Covering a molecule with small reduced density matrices: the valence electrons of BSi⁺ at 3.80 Å

BSi⁺, with its nuclei 3.80 Å apart along z. We keep 6 electrons in 8 localized RHF/cc-pVDZ orbitals, and freeze the other 12. Filled in the mean field: 1 = s(B), 2 = s(Si), 3 = πx(B–Si). Empty: 4 = py(Si), 5 = πx*(B–Si), 6 = py(B), 7 = pz(B), 8 = pz(Si).

H = Σ h_pq E_pq + ½ Σ (pq|rs)(E_pq E_rs − δ_qr E_ps), where E_pq = a_p†a_q + b_p†b_q, and a and b annihilate up and down electrons. Our bounds are for this finite model, defined by these rounded integrals, with h_pq = h_qp, (pq|rs) = (qp|rs) = (rs|pq) and all others zero. Repulsion integrals under 2 were replaced by their mean field. All energies are in millihartree.
h11 = −1930, h22 = −2032, h33 = −1644, h44 = −1670, h55 = −1663, h66 = −1663, h77 = −1692, h88 = −1701, h12 = −10, h17 = −82, h18 = 1, h27 = 10, h28 = 66, h35 = 5, h46 = −4, h78 = 11
(11|11) = 490, (11|22) = 142, (11|33) = 176, (11|44) = 136, (11|55) = 424, (11|66) = 467, (11|77) = 470, (11|88) = 146, (22|22) = 417, (22|33) = 334, (22|44) = 376, (22|55) = 171, (22|66) = 138, (22|77) = 146, (22|88) = 379, (33|33) = 303, (33|44) = 297, (33|55) = 197, (33|66) = 169, (33|77) = 175, (33|88) = 300, (44|44) = 375, (44|55) = 160, (44|66) = 133, (44|77) = 139, (44|88) = 334, (55|55) = 400, (55|66) = 392, (55|77) = 395, (55|88) = 168, (66|66) = 481, (66|77) = 434, (66|88) = 142, (77|77) = 485, (77|88) = 150, (88|88) = 378
(13|13) = 12, (15|15) = 85, (16|16) = 98, (17|17) = 99, (23|23) = 67, (24|24) = 81, (25|25) = 12, (28|28) = 83, (34|34) = 18, (35|35) = 63, (36|36) = 3, (37|37) = 3, (38|38) = 18, (45|45) = 3, (48|48) = 21, (56|56) = 22, (57|57) = 22, (58|58) = 3, (67|67) = 25
(11|17) = 3, (11|18) = 15, (11|27) = 11, (11|28) = −26, (11|35) = 106, (11|46) = −2, (11|78) = 6, (22|17) = 22, (22|18) = −6, (22|27) = −14, (22|28) = −4, (22|35) = −80, (22|78) = 3, (33|17) = 18, (33|18) = −3, (33|27) = −9, (33|28) = −5, (33|35) = −53, (33|78) = 2, (44|17) = 19, (44|18) = −5, (44|27) = −12, (44|35) = −67, (44|78) = 2, (55|17) = 2, (55|18) = 12, (55|27) = 7, (55|28) = −20, (55|35) = 85, (55|46) = −2, (55|78) = 5, (66|18) = 15, (66|27) = 10, (66|28) = −24, (66|35) = 95, (66|46) = −2, (66|78) = 5, (77|17) = −2, (77|18) = 13, (77|27) = 11, (77|28) = −28, (77|35) = 94, (77|78) = 5, (88|17) = 23, (88|18) = −6, (88|27) = −10, (88|28) = 6, (88|35) = −64, (88|78) = 2
(12|17) = 3, (12|28) = −2, (13|15) = 31, (13|58) = 2, (15|23) = 4, (15|25) = −2, (15|58) = 5, (16|24) = 4, (16|48) = −2, (16|68) = 5, (17|28) = −7, (17|35) = −5, (18|35) = 6, (23|25) = −28, (23|37) = −3, (23|57) = 3, (24|47) = −4, (24|48) = 2, (27|35) = 7, (28|35) = −9, (34|45) = −7, (36|56) = 8, (37|57) = 8, (38|58) = −7

We want to raise a lower bound on the energy E of the lowest singlet by treating small clusters of orbitals exactly. Which clusters should they be, and how much does it matter that they agree where they overlap? The variational 2-RDM (two-electron reduced density matrix) lower bound, or bootstrap, is a semidefinite program. Its unknowns are the one- and two-body moments (expectation values), and it minimizes ⟨H⟩ under conditions that the true state meets. The moments that it finds, the minimizer, need not be those of any state. They can be taken real, and averaged over spin rotations and the changes of orbitals' signs that leave H unchanged. We start with the sum rules ⟨N⟩ = 6, ⟨E_pq N⟩ = 6⟨E_pq⟩ and ⟨S²⟩ = 0, and with ⟨O†O⟩ ≥ 0 for every O that removes two electrons (the P condition), adds two (Q) or moves one (G). At each step we try several further conditions, and keep the cheapest that gains at least three quarters as much as the best.

For orbital 1, say, α1 = a1†a1, β1 = b1†b1, α1′ = 1 − α1, n1 = E11, m1 = 2 − n1, q1 = n1 − 1, S1 is its spin, and z1, s1 and d1 project on zero, single and double occupation. A configuration lists the number of electrons in each orbital. The upper bound comes from a trial state, here the lowest singlet eigenvector, at −7679.364. Its main configurations, with their weights rounded down, are 22000011 63.3%, 22000002 26.0%, 02000211 1.9%, 02002011 1.4%, 20020011 0.95%, 02000202 0.72%. Numbers are computed in floating point unless they are called proved. Proved bounds are rounded outwards. Unproved energies and gains can be off by 1 in their last digit, as we round them so that they add up. Working uses the printed numbers, an expectation value given without working uses the unrounded moments, and a 0 may be a small number rounded.

Step 1. P, Q and G give −7721.680, which leaves a gap of 42.316. We show a few of the moments, rounded, in units of 10⁻³. We mostly pick ones that differ a lot from the trial state's, or that a test below depends on.
moment | meaning | trial state | minimizer
n4 | electrons in py(Si) | 38 | 284
q8 | excess electrons in pz(Si) | 273 | 39
z1 | s(B) empty | 61 | 114
n3q8 | electrons in πx(B–Si) times excess electrons in pz(Si) | −6 | −74
n4q8 | electrons in py(Si) times excess electrons in pz(Si) | −3 | −181
S1·S7 | spin correlation of s(B) and pz(B) | −1 | 39
E71² | a pair from s(B) to pz(B) | −82 | −276
Against the trial state, the minimizer changes the terms of H that move no electrons by −19.30. Among the others, it saves most on moving a pair from s(B) to pz(B) (−19.27).

Erdahl's T1 condition is ⟨O†O + OO†⟩ ≥ 0 for any sum O of products of three annihilators. The three-body terms cancel. T2 is like T1, but for products of a creator followed by two annihilators. The negative eigenvalues of the whole T1 matrix, over spin orbitals, add up to −522 in those units, with most weight on products of the orbitals 167 (14%), 157 (12%), 234 (12%) and 177 (7%). Those of T2 add up to −3542, led by 1†17 (4%), 1†18 (4%), 7†48 (4%) and 8†17 (3%).

To find the numbered tests, we scan thousands of simple inequalities at the minimizer, and pick a few that it breaks, favouring short ones with a large estimated gain.

(1) X = β1′ + β7 − α1′ takes integer values, so X(X − 1) ≥ 0.
⟨½X(X − 1)⟩ = ⟨α1′ − α1′β1′ − α1′β7 + β1′β7⟩ = 121 − 114 − 85 + 59 = −19, which is impossible. The trial state gives 2.4.

(2) X = n3 + n4 + q8 − m2, the electrons in s(Si), πx(B–Si), py(Si) and pz(Si) less 3, takes integer values, so X² ≥ X.
⟨X⟩ = ⟨n3 + n4 + q8 − m2⟩ = 136 + 284 + 39 − 74 = 385
⟨X²⟩ = ⟨1 + m2 + n3 + n4 + 2 z2 + 2 d3 + 2 d4 − s8 − 2 m2n3 − 2 m2n4 − 2 m2q8 + 2 n3n4 + 2 n3q8 + 2 n4q8⟩ = 1000 + 74 + 136 + 284 + 2(36) + 2(45) + 2(41) − 684 − 2(73) − 2(92) − 2(−3) + 2(12) + 2(−74) + 2(−181) = 244
⟨½X(X − 1)⟩ = ½(244) − ½(385) = −70.5, which is impossible. The trial state gives 10.4.

We can ask that a few orbitals have a positive reduced density matrix, with only the electron numbers and spins that the other orbitals can complete. Its higher moments are new unknowns, shared with any other condition on those orbitals.
A condition's cost is its number of Lagrange multipliers: one for an equation or inequality, and r(r + 1)/2 for each spin block with r rows, which makes 6304 for P, Q and G. Its least eigenvalue is that of its matrix at the current minimizer, in the moments' units, with a row for each distinct product of operators. Its gain is the rise in the bound when we add it and solve again. A density matrix has a row for each allowed state. Higher moments are chosen to make the least eigenvalue as large as possible, even where kept conditions share them.
We rank the small sets of orbitals by an estimate of their gain, and try the leading ones and a few others. Once we have kept two sets of four orbitals, we rank only sets of three, and try a set of four only if a test points to it or it was a runner-up in the last step.
condition | cost | least eigenvalue | gain
density matrix of {1,7} | 15 | −18 | 3.570
density matrix of {1,2,7} | 105 | −4.5 | 4.055
density matrix of {1,4,7} | 105 | −4.6 | 3.803
density matrix of {1,5,8} | 105 | −1.7 | 1.070
density matrix of {1,7,8} | 105 | −5.1 | 5.595
density matrix of {1,2,7,8} | 902 | −1.4 | 8.670
density matrix of {1,5,6,7} | 902 | −1.2 | 10.469
density matrix of {2,3,4,8} | 902 | −0.57 | 3.556
We keep the density matrix of {1,5,6,7}, and the gap falls to 31.847.

T2′ extends T2 by letting each of its two squares add its own single annihilators, on any of the same orbitals, to O. Braces limit O to some orbitals. Doublet or quartet limits O to that spin. An independent density matrix keeps its higher moments to itself, which matters only if it has two or more orbitals in common with another. Three-positivity is ⟨O†O⟩ ≥ 0 for every O with terms of degree one and three, with the three-body moments as new unknowns.
How much of that density matrix was needed? Each of these follows from it, and is tried in its place.
condition | cost | least eigenvalue | gain | part of its gain
T1 on {1,5,6,7} | 220 | −28 | 0.935 | 9%
quartet T2 on {1,5,6,7} | 300 | 5.7 | 0.000 | 0%
density matrices of {1,5,6}, {1,5,7}, {1,6,7} and {5,6,7} | 420 | −4.5 | 7.075 | 68%
independent density matrices of {1,5,6}, {1,5,7}, {1,6,7} and {5,6,7} | 420 | – | 7.061 | 67%
T2′ on {1,5,6,7} | 2928 | −52 | 3.967 | 38%
T1 on {1,5,6,7} plus T2′ on {1,5,6,7} | 3148 | – | 3.967 | 38%
three-positivity on {1,5,6,7} | 5732 | −28 | 8.738 | 83%

Step 2.
moment | meaning | trial state | minimizer
n3 | electrons in πx(B–Si) | 42 | 459
z2 | s(Si) empty | 27 | 37
S2·S8 | spin correlation of s(Si) and pz(Si) | 0 | 9
S7·S8 | spin correlation of pz(B) and pz(Si) | −519 | −212
E53 | an electron from πx(B–Si) to πx*(B–Si) | 7 | 29

(3) The spin of pz(Si) can couple to s(Si) only while that holds one electron, and S2·S8 is −¾ in a singlet and ¼ in a triplet. So S2·S8 ≤ ¼ s2.
⟨¼ s2 − S2·S8⟩ = ¼(2) − 9 = −8.5, which is impossible. The trial state gives 0.9.

(4) The spin of s(Si) can't pair fully with πx*(B–Si), py(B) and pz(B) at once. They have spin j ≤ 3/2, and its product with a spin ½ is at least −(j + 1)/2. So S2·(S5 + S6 + S7) ≥ −(5/4) s2.
⟨(5/4) s2 + S2·S5 + S2·S6 + S2·S7⟩ = (5/4)(2) + (−7) + (−2) + (−7) = −13.5, which is impossible. The trial state gives 1.8.

condition | cost | least eigenvalue | gain if independent | gain
density matrix of {2,8} | 15 | −6.3 | – | 0.533
density matrix of {1,2,8} | 105 | −1.6 | – | 0.791
density matrix of {1,3,5} | 105 | −3.1 | 2.488 | 2.712
density matrix of {2,7,8} | 105 | −2.0 | – | 1.200
density matrix of {3,4,5} | 105 | −0.04 | – | 0.000
density matrix of {1,2,3,5} | 902 | −0.88 | 3.272 | 3.563
density matrix of {1,3,5,8} | 902 | −1.1 | 3.748 | 4.060
density matrix of {2,5,6,7} | 902 | −0.19 | 0.724 | 0.794
We keep the density matrix of {1,3,5,8}, and the gap falls to 27.787.

Step 3.
moment | meaning | trial state | minimizer
n3 | electrons in πx(B–Si) | 42 | 356
q8 | excess electrons in pz(Si) | 273 | −67
z2 | s(Si) empty | 27 | 39
S2·S3 | spin correlation of s(Si) and πx(B–Si) | 0 | 7
E53 | an electron from πx(B–Si) to πx*(B–Si) | 7 | −28

The negative eigenvalues of T1 add up to −548, led by 234 (9%), 278 (8%), 178 (7%) and 238 (7%). Those of T2 add up to −3004, led by 2†27 (3%), 1†18 (3%), 2†23 (3%) and 1†17 (3%).

(5) W = S2·S7 − S2·S3 vanishes unless s(Si) has an unpaired electron. If only orbital 7 has one too, W ≥ −¾, and if only 3 has, W ≥ −¼. If both have, W is 0 in the quartet and ±½√3 in the doublets. So, rounding down, W ≥ −⅞ s2.
⟨⅞ s2 + S2·S7 − S2·S3⟩ = ⅞(2) + (−8) − 7 = −13.25, which is impossible. The trial state gives 1.

condition | cost | least eigenvalue | gain if independent | gain
density matrix of {1,7,8} | 105 | −2.6 | 1.713 | 1.939
density matrix of {2,3,7} | 105 | −1.1 | – | 0.540
density matrix of {2,7,8} | 105 | −2.0 | – | 1.276
density matrix of {6,7,8} | 105 | −0.11 | 0.009 | 0.106
density matrix of {1,2,3,5} | 902 | −0.42 | 0.825 | 0.924
We keep the density matrix of {1,7,8}, and the gap falls to 25.848.

In one more step we solve with 5 conditions, but the one that we would keep narrows the gap by only 4%. We stop without it.

These three additions cost 1909. Leaving out each addition in turn would lose 10.462, 4.503 and 1.939. For comparison, P, Q and G would leave 38.488 with all of T1 at a cost of 15792, or 24.095 with all of T2′ at a cost of 164856.

For the conditions that we kept, the Lagrange multipliers write H as a constant plus terms with nonnegative expectation values (a sum-of-squares certificate, too long to print). Rounding them and the trial state, checking in exact arithmetic and rounding the result outwards proves −7705.212 ≤ E ≤ −7679.363.
Evaluating the certificate in the trial state shows where the remaining gap is, rounded so as to add up: 3.378 in P, 3.370 in Q, 15.879 in G, 1.536 in the density matrix of {1,5,6,7}, 0.765 in the density matrix of {1,3,5,8} and 0.920 in the density matrix of {1,7,8}.